The scattering parameter of the finite-range potential (1 − r)²(1 + 2r) in two dimensions, |m| = 1, bounded by its Born series

In the continuum in two dimensions, H = −∇² + g v(r) (ħ = 1, mass ½), with v(r) = (1 − r)²(1 + 2r) for r < 1 and v = 0 beyond. At zero energy and |m| = 1 the radial function R approaches r − a/r. How tightly do N Born terms confine a at g = −19 and g = 120, and what changes with |m| = 2?

Bounds are rounded outwards (lower ones down, upper ones up), as is the limit on the eigenvalues x, but coefficients in formulas go to the nearest. Percentages, except shares of μ, come from the printed numbers.

Expand R/r = Σ(−g)ⁿfₙ from the free solution f₀ = 1. Later orders are bounded and solve −fₙ₊₁″ − 3fₙ₊₁′/r = v fₙ with fₙ₊₁′(1) = −2fₙ₊₁(1). Then a = m₀g − m₁g² + m₂g³ − …, with mₙ = fₙ₊₁(1).

v f₀ = 1 − 3r² + 2r³
f₁ = 3/40 − r²/8 + r⁴/8 − 2r⁵/35
m₀ = 1/56 ≈ 0.01785714
v f₁ = 3/40 − 7r²/20 + 3r³/20 + r⁴/2 − 43r⁵/140 − 3r⁶/8 + 59r⁷/140 − 4r⁸/35
f₂ = 5629/1411200 − 3r²/320 + 7r⁴/480 − 3r⁵/700 − r⁶/96 + 43r⁷/8820 + 3r⁸/640 − 59r⁹/13860 + r¹⁰/1050
m₁ = 167/221760 ≈ 0.0007530664
m₂ ≈ 0.00003452897, m₃ ≈ 1.608146×10⁻⁶, m₄ ≈ 7.515371×10⁻⁸, m₅ ≈ 3.514940×10⁻⁹, m₆ ≈ 1.644245×10⁻¹⁰

These are moments of a positive measure μ on the eigenvalues x of the Birman–Schwinger kernel K = √v (−∇²)⁻¹ √v, and a = ∫ g dμ/(1 + gx). Here Tr K = 3/40 = 0.075 and Tr K² = 83/35280 ≈ 0.0023526, which exceeds each x², so 0 < x < 1/20. For g > −20, Jensen's inequality for dμ shows that (g/56)/(1 + 167g/3960) is below a for repulsion and above it for attraction. For x dμ it gives a ≤ g/56 − (167g²/221760)/(1 + 0.0458512g). For (1 − 20x)dμ, whose mean is (m₁ − 20m₂)/(m₀ − 20m₁) ≈ 0.0223502, it gives a ≥ 0.00505576g/(1 + 0.0223502g) + 0.0128014g/(1 + g/20). With m₀m₂ − m₁² ≈ 4.9480×10⁻⁸, m₀m₃ − m₁m₂ ≈ 2.7143×10⁻⁹ and m₁m₃ − m₂² ≈ 1.8791×10⁻¹¹, the two-point Gauss rule sharpens the first formula to (g/56 + 0.000226515g²)/(1 + 0.0548566g + 0.000379773g²). Decimals are shown rounded, while these formulas, the Born sums and the bounds use unrounded ones. The tables use such rules for N moments, fixing nodes at the ends of the range as needed (Radau, Lobatto), and gaps are relative to a as found by direct integration.

At g = −19 the sector has no bound state, since 19 < 20:
N | Born sum | lower | upper | gap
1 | −0.3393 | −6.79 | −0.33 | 237%
2 | −0.6111 | −5.78 | −1.70 | 149%
3 | −0.8480 | −5.04 | −2.44 | 95%
4 | −1.058 | −4.25 | −2.715 | 56%
5 | −1.244 | −2.96 | −2.7300 | 8.4%
6 | −1.409 | −2.751 | −2.731233 | 0.72%
7 | −1.556 | −2.73181 | −2.7312633 | 0.020%
Direct integration (uncertified) gives −2.7312645, so the four-term sum misses by 61% and the Gauss rule by 0.60%.

At g = 120 the series diverges, its radius being below m₀/m₁ ≈ 23.71:
N | Born sum | lower | upper | gap
1 | 2.143 | 0.306 | 2.15 | 440%
2 | −8.701 | 0.353 | 0.594 | 58%
3 | 50.96 | 0.384 | 0.476 | 22%
4 | −282.5 | 0.4141 | 0.455 | 9.8%
5 | 1588 | 0.4151 | 0.4206 | 1.3%
6 | −8908 | 0.41874 | 0.4203 | 0.37%
7 | 50010 | 0.41876 | 0.418917 | 0.037%
Direct integration (uncertified) gives 0.418888, so the upper bound has 88% of the slack at N = 4. The hard sphere's a ≤ 1 beats the upper bound up to N = 1.

With |m| = 2, R approaches r² − a/r², R/r² = Σ(−g)ⁿfₙ, f₀ = 1 and −fₙ₊₁″ − 5fₙ₊₁′/r = v fₙ with fₙ₊₁′(1) = −4fₙ₊₁(1):
v f₀ = 1 − 3r² + 2r³
f₁ = 3/80 − r²/12 + 3r⁴/32 − 2r⁵/45
m₀ = 1/288 ≈ 0.003472222
v f₁ = 3/80 − 47r²/240 + 3r³/40 + 11r⁴/32 − 19r⁵/90 − 9r⁶/32 + 77r⁷/240 − 4r⁸/45
f₂ = 4267/4838400 − r²/320 + 47r⁴/7680 − r⁵/600 − 11r⁶/1920 + 19r⁷/6930 + 3r⁸/1024 − 77r⁹/28080 + r¹⁰/1575
m₁ = 173/3843840 ≈ 0.00004500708
m₂ ≈ 7.109708×10⁻⁷, m₃ ≈ 1.186043×10⁻⁸
Now Tr K = 3/80 = 0.0375 and Tr K² = 173/483840 ≈ 0.00035756, so 0 < x < 1/52. For g > −52, 0.00179437g/(1 + 0.00710038g) + 0.00167785g/(1 + g/52) ≤ a ≤ g/288 − (173g²/3843840)/(1 + 0.0157969g). At g = −19 that is −0.08965 ≤ a ≤ −0.08918, around the integrated −0.0893809, a gap of 0.53% instead of 95%. The Gauss rule (g/288 + 0.0000269697g²)/(1 + 0.0207293g + 0.0000639344g²) gives a ≤ −0.0893739. Numerically, the largest x is 1/58.29 instead of 1/21.38, and its share of μ 67% instead of 88%.